Spectral gap of a quantum graph with 14 vertices and 17 wires

The wires are AB, AK, CE, EM, GI, HJ of length 1; BC, DF, DL, FG, GH of length 2; AI, BJ, CD, EI, FN, GJ of length 3. The Hamiltonian is −d²/dx², with ψ continuous and outgoing slopes that add up to zero at each vertex, so λ₁ = 0. Bound the gap λ₂. How far does it rise when two vertices are merged?

Bounds are rounded outwards (lower ones down, upper ones up). Percentages and ratios come from the printed bounds.

Cutting AK, DL, EM or FN disconnects the graph, so rearrangement compares it only with an interval of the same length 34 (Nicaise): λ₂ ≥ π²/1156 ≥ 0.00853.

From above, take ψ linear on each wire, with A = −6, B = −5, C = −1, D = 8, E = −2, F = 7, G = −1, H = −4, I = −3, J = −4, K = −6, L = 10, M = −2, N = 12.

wire | ℓ | ∫ψ′² | ∫ψ | ∫ψ²
AB | 1 | 1 | −11/2 | 91/3
AI | 3 | 3 | −27/2 | 63
AK | 1 | 0 | −6 | 36
BC | 2 | 8 | −6 | 62/3
BJ | 3 | 1/3 | −27/2 | 61
CD | 3 | 27 | 21/2 | 57
CE | 1 | 1 | −3/2 | 7/3
DF | 2 | 1/2 | 15 | 338/3
DL | 2 | 2 | 18 | 488/3
EI | 3 | 1/3 | −15/2 | 19
EM | 1 | 0 | −2 | 4
FG | 2 | 32 | 6 | 86/3
FN | 3 | 25/3 | 57/2 | 277
GH | 2 | 9/2 | −5 | 14
GI | 1 | 4 | −2 | 13/3
GJ | 3 | 3 | −15/2 | 21
HJ | 1 | 0 | −4 | 16
all | 34 | 95 | 4 | 2789/3

With its mean removed, λ₂ ≤ 95/(2789/3 − 4²/34) = 4845/47389 ≤ 0.1023.

On all such functions, ∫ψ′² − 0.099∫ψ² has the diagonal (2.168, 1.635, 1.635, 1.102, 2.168, 1.102, 2.069, 1.401, 1.436, 1.436, 0.967, 0.434, 0.967, 0.2343) and the off-diagonals −1.0165 for ℓ = 1, −0.533 for ℓ = 2 and −0.3828 for ℓ = 3. Of its pivots 2.17, 1.16, 1.39, 0.997, 1.35, 0.801, 1.71, 1.24, 0.440, −0.941, 0.583, 0.109, 0.399, 0.011, one is negative, so these functions' gap exceeds 0.099. The rest of a general ψ vanishes at the vertices, adds its energy without a cross term, and costs at least π²/9. By Cauchy–Schwarz, 1/λ₂ ≤ 1/0.099 + 9/π², so λ₂ ≥ 0.09080. Dividing the wires into equal elements, the same two arguments give:

length | nodes | lower | upper | width/upper | time
1 | 31 | 0.09553 | 0.09647 | 0.97% | 3 ms
1/2 | 65 | 0.09565 | 0.09590 | 0.26% | 4 ms
1/4 | 133 | 0.095689 | 0.095748 | 0.062% | 10 ms
1/8 | 269 | 0.095697 | 0.095712 | 0.016% | 50 ms

On a wire of length ℓ, a solution of energy k² is fixed by its end values, which allows an exact count. The number of levels below k² is Σ⌊kℓ/π⌋ plus the number of negative Gaussian pivots of the vertex matrix with diagonal Σ cot kℓ and off-diagonals −1/sin kℓ.

Here every kℓ is below π, so only the pivots count.

k | pivots, A to N | count
0.30935 | 7.01, 3.74, 4.49, 3.21, 4.34, 2.58, 5.53, 4.00, 1.38, −3.27, 1.86, 0.343, 1.28, 5.6×10⁻⁵ | 1
0.30936 | 7.01, 3.74, 4.49, 3.21, 4.34, 2.58, 5.53, 4.00, 1.38, −3.27, 1.86, 0.343, 1.28, −8.5×10⁻⁵ | 2

The count alone gives 0.0956974 ≤ λ₂ ≤ 0.0957037, and its lower bound is 11 times the first one.

Merging is one constraint, so the new gap lies between λ₂ and λ₃. The same count gives λ₃ ≤ 0.1486, and is repeated for seven of the 91 pairs, starting where the trial ψ differs most.

merged | trial ψ at its vertices | new λ₂ ≥ | new λ₂ ≤ | change of midpoint
A with N | −6, 12 | 0.12947 | 0.12948 | +35%
J with L | −4, 10 | 0.11720 | 0.11721 | +22%
C with L | −1, 10 | 0.12052 | 0.12053 | +26%
F with G | 7, −1 | 0.14474 | 0.14475 | +51%
A with I | −6, −3 | 0.098496 | 0.098498 | +2.9%
D with L | 8, 10 | 0.096994 | 0.096995 | +1.4%
C with E | −1, −2 | 0.096731 | 0.096732 | +1.1%

Among these, the largest rise is 51%, for F with G.